The three lowest ³D levels of Be²⁺, with the nucleus screened at κ = 0.006

Two electrons move in continuous space around a fixed nucleus of charge 4. In atomic units,
H = p₁²/2 + p₂²/2 − 4exp(−0.006r₁)/r₁ − 4exp(−0.006r₂)/r₂ + 1/r₁₂.
The ³D sector has L = 2, even parity and antisymmetry in the positions of 1 and 2. Its continuum starts at E∞, the screened 1s energy of Be³⁺. Enclose its lowest levels E₁ ≤ E₂ ≤ E₃, relative to the binding energies Bₖ = E∞ − Eₖ, taking the bound on E₄ from a homotopy.

Bounds and the final ranges are rounded outwards (lower ends down, upper ends up), but Ritz values along the path to the nearest. Gaps, shortfalls and margins come from the printed numbers, unless stated otherwise.

The start. Dropping 1/r₁₂ leaves H(0), two electrons in −4exp(−0.006r)/r. Counting nodes in interval arithmetic gives −7.9760269731 ≤ E∞ ≤ −7.9760269730. Every other orbital lies above −2.0, and twice that exceeds E∞, so below E∞ one electron stays in 1s. Screening raises a level by between 0 and 0.024:
orbital | Coulomb | screened ≥ | Coulomb + 0.024
3d | −0.88889 | −0.86509 | −0.86489
4d | −0.50000 | −0.47638 | −0.47600
5d | −0.32000 | −0.29662 | −0.29600
6d | −0.22222 | −0.19913 | −0.19822
7d | −0.16327 | −0.14049 | −0.13927
8d | −0.12500 | −0.10261 | −0.10100
9d | −0.09877 | −0.07678 | −0.07477
10d | −0.08000 | −0.05846 | −0.05600
11d | −0.06612 | −0.04507 | −0.04212
12d | −0.05556 | −0.03502 | −0.03156
13d | −0.04734 | −0.02734 | −0.02334
Adding E∞, the lowest ³D levels of H(0) are at least −8.8412 (1s3d), −8.4525 (1s4d), −8.2727 (1s5d), −8.1752 (1s6d), −8.1166 (1s7d), −8.0787 (1s8d), −8.0529 (1s9d), −8.0345 (1s10d), −8.0211 (1s11d), −8.0111 (1s12d) and −8.0034 (1s13d).

The homotopy. H(t) = H(0) + t/r₁₂ increases with t, so a lower bound on a level holds for all later t. Each step picks a t at which level j is still under the known bound ρ on level j + 1, and bounds level j by Temple's inequality, Eⱼ ≥ ⟨H⟩ − σ²/(ρ − ⟨H⟩), for a function of 183 terms with variance σ². It starts from H(0)'s level 7, and rounds each bound down:
t | known | ⟨H(t)⟩ | σ² | new
0.43 | E₇ ≥ −8.0529 | −8.05341 | 2.83e-7 | E₆ ≥ −8.054
0.85 | E₆ ≥ −8.054 | −8.05488 | 9.77e-7 | E₅ ≥ −8.056
1 | E₅ ≥ −8.056 | −8.07830 | 1.75e-6 | E₄ ≥ −8.0784
So the index falls from 7 to 4, and that level's Ritz value at t = 1 is −8.0783.

The lowest Ritz values along the path, in the homotopy's space of 183 terms:
t | E₁ | E₂ | E₃ | E₄ | E₅
0 | −8.8411 | −8.4524 | −8.2726 | −8.1751 | −8.1165
0.25 | −8.7338 | −8.3920 | −8.2340 | −8.1483 | −8.0969
0.5 | −8.6333 | −8.3355 | −8.1979 | −8.1233 | −8.0785
0.75 | −8.5396 | −8.2828 | −8.1642 | −8.0999 | −8.0614
1 | −8.4529 | −8.2341 | −8.1330 | −8.0783 | −8.0455

Temple and Lehmann. Take the bound on E₄ as ρ = −8.0784. No level lies between E₃ and ρ, so (H − E₃)(H + 8.0784) ≥ 0. Any ψ with ⟨H⟩ < −8.0784 and variance σ² then gives E₃ ≥ ⟨H⟩ − σ²/(−8.0784 − ⟨H⟩). Temple's bound uses the third Rayleigh–Ritz function, and Lehmann's the function that maximizes the right-hand side, among
ψ = [w₂²P(Ω) + w₁w₂P(Ω − 2) + w₁²P(Ω − 4)] exp(−4r₁ − 0.46r₂) + [w₂²P(Ω − 2) + w₁w₂P(Ω − 3)] exp(−4r₁ − 4r₂) − (1 ↔ 2),
where wⱼ = xⱼ + iyⱼ, and each P(n) is any polynomial of degree n in r₁, r₂, r₁₂ (absent for n < 0). The table gives the Ritz upper bound, that function's variance, the two lower bounds, and the gap from Lehmann to Ritz.
Ω | terms | Ritz | σ² | Temple | Lehmann | gap/B₃ | seconds
1 | 4 | −0.26 | 21.5 | – | – | – | 0.02
2 | 12 | −8.1158 | 0.00180 | −8.164 | −8.137 | 0.14 | 0.06
3 | 28 | −8.1284 | 0.00266 | −8.182 | −8.1339 | 0.035 | 0.2
4 | 57 | −8.1323 | 0.00119 | −8.155 | −8.1337 | 0.0089 | 0.3
5 | 103 | −8.13294 | 1.85e-4 | −8.1364 | −8.13324 | 0.0019 | 0.8
6 | 171 | −8.132992 | 1.87e-5 | −8.13334 | −8.133064 | 4.6e-4 | 2
Up to Ω = 1 the Ritz value exceeds −8.0784, so no lower bound is given. Interval arithmetic certifies −8.133064 ≤ E₃ ≤ −8.132992, and the upper bound gives the scale B₃ ≈ 0.1570.

A certificate of 10 terms:
ψ = (1 − 1.3r₂ − 0.0095r₁₂ + 0.33r₂² + 0.0027r₂r₁₂ − 0.021r₂³ + 0.000062r₁r₂² − 0.00016r₂²r₁₂ − 0.000062r₁r₂r₁₂) w₂² exp(−4r₁ − 0.46r₂) + (−6.5r₂) w₂² exp(−4r₁ − 4r₂) − (1 ↔ 2)
has ⟨H⟩ ≈ −8.09955 and σ² ≈ 7.29e-4. Subtracting 7.29e-4/0.02115 gives E₃ ≥ −8.1341, which is 0.0071 B₃ short of the upper bound. Refitting without each term in turn, with unrounded coefficients, multiplies the shortfall by 1.1, 1.4, 1.0, 2.2, 1.0, 3.9, 1.0, 1.1, 1.0, 1.2.

What mattered for E₃. With the space at Ω = 5 restricted in one way at a time, the unrounded bounds lie this far from the unrounded Ritz value at Ω = 6, in units of B₃:
restriction | terms | Ritz above | Lehmann below
full space | 103 | 3.1e-4 | 0.0016
without exp(−4r₁ − 4r₂) | 80 | 8.0e-4 | 0.0024
no r₁₂ in P | 46 | 5.3e-4 | 0.0020
even powers of r₁₂ in P | 65 | 3.5e-4 | 0.0018
P linear in r₁₂ | 75 | 3.1e-4 | 0.0016
P quadratic in r₁₂ | 91 | 3.1e-4 | 0.0016
only the factor w₂² | 76 | 3.1e-4 | 0.0016

Level 2. The lower bound on E₃, rounded down, now serves as ρ = −8.134, with
ψ = [w₂²P(Ω) + w₁w₂P(Ω − 2) + w₁²P(Ω − 4)] exp(−4r₁ − 0.98r₂) + [w₂²P(Ω − 2) + w₁w₂P(Ω − 3)] exp(−4r₁ − 4r₂) − (1 ↔ 2).
Ω | terms | Ritz | σ² | Temple | Lehmann | gap/B₂ | seconds
1 | 4 | −8.1787 | 0.0294 | −8.84 | −8.46 | 1.1 | 0.02
2 | 12 | −8.2286 | 0.00605 | −8.293 | −8.251 | 0.087 | 0.06
3 | 28 | −8.2336 | 0.00105 | −8.245 | −8.2359 | 0.0089 | 0.1
4 | 57 | −8.23404 | 8.92e-5 | −8.23494 | −8.23428 | 9.3e-4 | 0.3
5 | 103 | −8.2340654 | 6.59e-6 | −8.234132 | −8.234086 | 8.0e-5 | 0.8
6 | 171 | −8.23406627 | 3.17e-7 | −8.2340695 | −8.2340678 | 5.9e-6 | 3
At Ω = 2, by the unrounded values, Lehmann gives up about 0.0019 in ⟨H⟩ to cut σ² from 0.00605 to 0.00219. So −8.2340678 ≤ E₂ ≤ −8.23406627, and the upper bound gives the scale B₂ ≈ 0.2580.

A certificate of 9 terms:
ψ = (1 − 0.049r₂ + 0.0032r₁₂ − 0.056r₁r₂ + 0.056r₁r₁₂ − 0.013r₂³ + 0.0067r₁r₂² − 0.0066r₁r₁₂²) w₂² exp(−4r₁ − 0.98r₂) + (0.53r₁₂) w₂² exp(−4r₁ − 4r₂) − (1 ↔ 2)
has ⟨H⟩ ≈ −8.23286 and σ² ≈ 5.95e-4. Subtracting 5.95e-4/0.09886 gives E₂ ≥ −8.2389, which is 0.019 B₂ short of the upper bound. Refitted without each term in turn, the shortfall grows by factors of 12, 1.2, 1.1, 1.9, 1.9, 50, 1.8, 1.8, 1.6.

Uncertified moments of three trial functions for E₂, where a cusp is the mean logarithmic slope of ψ at contact:
function | Ritz, Ω = 2 | Lehmann, Ω = 2 | Ritz, Ω = 6
⟨r₁⟩ = ⟨r₂⟩ | 3.300 | 3.175 | 3.686
⟨r₁₂⟩ | 6.240 | 5.990 | 7.009
⟨1/r₁₂⟩ | 0.2088 | 0.2237 | 0.1874
cusp in r₁ (Kato's value: −4) | −4.001 | −4.000 | −4.000

Level 1. The lower bound on E₂, rounded down, now serves as ρ = −8.235, with
ψ = [w₂²P(Ω) + w₁w₂P(Ω − 2) + w₁²P(Ω − 4)] exp(−4r₁ − 1.3r₂) + [w₂²P(Ω − 2) + w₁w₂P(Ω − 3)] exp(−4r₁ − 4r₂) − (1 ↔ 2).
Ω | terms | Ritz | σ² | Temple | Lehmann | gap/B₁ | seconds
0 | 1 | −8.40 | 0.0352 | −8.62 | −8.62 | 0.46 | 0.02
1 | 4 | −8.449 | 0.00507 | −8.473 | −8.465 | 0.034 | 0.02
2 | 12 | −8.45266 | 8.26e-4 | −8.4565 | −8.4547 | 0.0043 | 0.1
3 | 28 | −8.45285 | 9.39e-5 | −8.45329 | −8.45317 | 6.7e-4 | 0.2
4 | 57 | −8.4528584 | 1.125e-5 | −8.452911 | −8.452899 | 8.5e-5 | 0.5
5 | 103 | −8.4528588 | 1.36e-6 | −8.4528651 | −8.4528633 | 9.4e-6 | 1
6 | 171 | −8.452858871 | 1.262e-7 | −8.45285946 | −8.45285932 | 9.4e-7 | 3
So −8.45285932 ≤ E₁ ≤ −8.452858871, and the upper bound gives the scale B₁ ≈ 0.4768.

A certificate of 8 terms:
ψ = (1 + 0.44r₂ + 0.024r₁₂ − 0.057r₁r₂ + 0.057r₁r₁₂ + 0.016r₂³ − 0.00031r₁r₁₂²) w₂² exp(−4r₁ − 1.3r₂) + (0.62r₁₂) w₂² exp(−4r₁ − 4r₂) − (1 ↔ 2)
has ⟨H⟩ ≈ −8.45270 and σ² ≈ 4.27e-4. Subtracting 4.27e-4/0.2177 gives E₁ ≥ −8.4547, which is 0.0039 B₁ short of the upper bound. Refitted without each term in turn, the shortfall grows by factors of 17, 7.6, 1.7, 2.0, 1.9, 2.5, 1.0, 1.9.

Where the slack in E₁ is. By quadrature, each range of the larger distance holds these shares of the Ritz function's probability and variance:
max(r₁, r₂) | probability at Ω = 5 | σ² at Ω = 2 | σ² at Ω = 5
below 0.1 | < 0.1% | < 0.1% | < 0.1%
0.1 to 0.7 | 0.1% | 34.3% | 15.9%
0.7 to 4 | 68.7% | 52.3% | 75.8%
4 to 9 | 31.1% | 13.0% | 7.2%
above 9 | 0.1% | 0.4% | 1.1%

What the starting level buys:
start at t = 0 | steps in t | E₄ ≥ | margin over E₃'s upper bound, in B₃
E₄ ≥ −8.1752 | none | −8.1752 | too low
E₅ ≥ −8.1166 | 0.56 | −8.1186 | 0.092
E₆ ≥ −8.0787 | 0.485, 0.96 | −8.0829 | 0.32
E₇ ≥ −8.0529 | 0.43, 0.85, 1 | −8.0784 | 0.35
E₈ ≥ −8.0345 | 0.385, 0.755, 1, 1 | −8.0784 | 0.35
E₉ ≥ −8.0211 | 0.345, 0.68, 1, 1, 1 | −8.0784 | 0.35
E₁₀ ≥ −8.0111 | 0.315, 0.615, 0.915, 1, 1, 1 | −8.0784 | 0.35
E₁₁ ≥ −8.0034 | 0.285, 0.56, 0.83, 1, 1, 1, 1 | −8.0784 | 0.35

What follows. One unit of energy is about 27.211 eV, and the approximate values come from the lower ends. The last 2 columns show how far each lower bound falls short of the best upper one, divided by that level's scale.
k | Bₖ | ≈ Bₖ in eV | H(0) | Lehmann
1 | 0.476831897 to 0.476832347 | 13.0 | 0.81 | 9.4e-7
2 | 0.25803929 to 0.25804083 | 7.02 | 0.85 | 5.9e-6
3 | 0.156965 to 0.157038 | 4.27 | 0.89 | 4.6e-4
The fourth ³D level is bound by at most 0.11.